A renormalized lower bound for a spin-½ chain with XXZ, ZXX and X terms

Each site n ∈ ℤ has a spin ½, with Pauli matrices Xₙ, Yₙ, Zₙ, and

H = Σₙ [−XₙXₙ₊₁Zₙ₊₂ − ZₙXₙ₊₁Xₙ₊₂ − Xₙ].

Bound the ground-state energy per site, e, by consistent marginals that a matrix-product tensor compresses.

Bounds are rounded outwards (lower ones down, upper ones up). Gaps come from the printed numbers.

Take the matrix-product state with A(↑) = [[9, −2], [2, 2]] and A(↓) = [[5, 3], [−3, 4]]. On the entries 11, 12, 22 of a symmetric M, its transfer map M → ΣAMAᵀ is [[106, −6, 13], [3, 25, 8], [13, −16, 20]], with leading eigenvalue 107.51. Contracting with the left and right fixed points [[0.878, −0.044], [−0.044, 0.122]] and [[0.878, 0.044], [0.044, 0.122]] (shown rounded) gives ⟨XₙXₙ₊₁Zₙ₊₂⟩ = 0.43905, ⟨ZₙXₙ₊₁Xₙ₊₂⟩ = 0.43905 and ⟨Xₙ⟩ = 0.82630, so e ≤ −1.7044. Bond dimension χ = 48 gives e ≤ −1.74644. The best product state found has −1.61642, which puts the correlation energy at about 0.13002. Gaps to −1.74644, in brackets below, are fractions of that.

Minimizing the energy over density matrices of a window whose left and right marginals agree gives e ≥ −2.237 on 3 sites (377%), −1.906 on 4 (123%), −1.770 on 5 (18%), −1.7553 on 6 (6.8%) and −1.7553 on 7 (6.8%), the last in 3 s.

Beyond six sites, keep only ω = (1⊗W⊗1)ρ(1⊗W⊗1)ᵀ, of side 4χ², where W sends the inner spins to the product of their matrices: ↑↑ → [[77, −22], [22, 0]], ↑↓ → [[51, 19], [4, 14]], ↓↑ → [[51, −4], [−19, 14]], ↓↓ → [[16, 27], [−27, 7]], and so on. If R and L multiply in one more spin's matrix on the right and on the left, the next length's ω′ ⪰ 0 has tr_right ω′ = (1⊗R)ω(1⊗R)ᵀ and tr_left ω′ = (L⊗1)ω(L⊗1)ᵀ. The true state meets all these conditions whatever the tensor, so each entry below is a lower bound on e. A column ends when it stalls, closes the gap or grows costly.

sites | side of ρ | the tensor above | a χ = 3 tensor with energy −1.7453 | a χ = 4 tensor with energy −1.74578
8 | 256 | −1.7544 (6.1%), 0.4 s | −1.7482 (1.4%), 1 s | −1.7481 (1.3%), 6 s
12 | 4096 | −1.7533 (5.3%), 0.7 s | −1.74688 (0.34%), 2 s | −1.74667 (0.18%), 18 s
16 | 65536 | −1.7533 (5.3%), 1 s | −1.74683 (0.30%), 4 s | −1.74663 (0.15%), 35 s
24 | 2²⁴ | not run | −1.74683 (0.30%), 8 s | −1.74662 (0.14%), 75 s

Compression leaves a gap of 0.00018 at best in this table, 49 times smaller than the 0.00886 of seven full sites. A random χ = 2 tensor gives −1.7549 (6.5%) on 12 sites. Altogether −1.74662 ≤ e ≤ −1.74644. The lower bound comes from the table's entry for 24 sites and χ = 4, and the upper from the state with χ = 48, by separate certificates that are not printed.

uncertified mean | optimum on 24 sites, χ = 4 | a trial state of large χ
XₙXₙ₊₁Zₙ₊₂ | 0.4672 | 0.4669
ZₙXₙ₊₁Xₙ₊₂ | 0.4672 | 0.4669
Xₙ | 0.8122 | 0.8127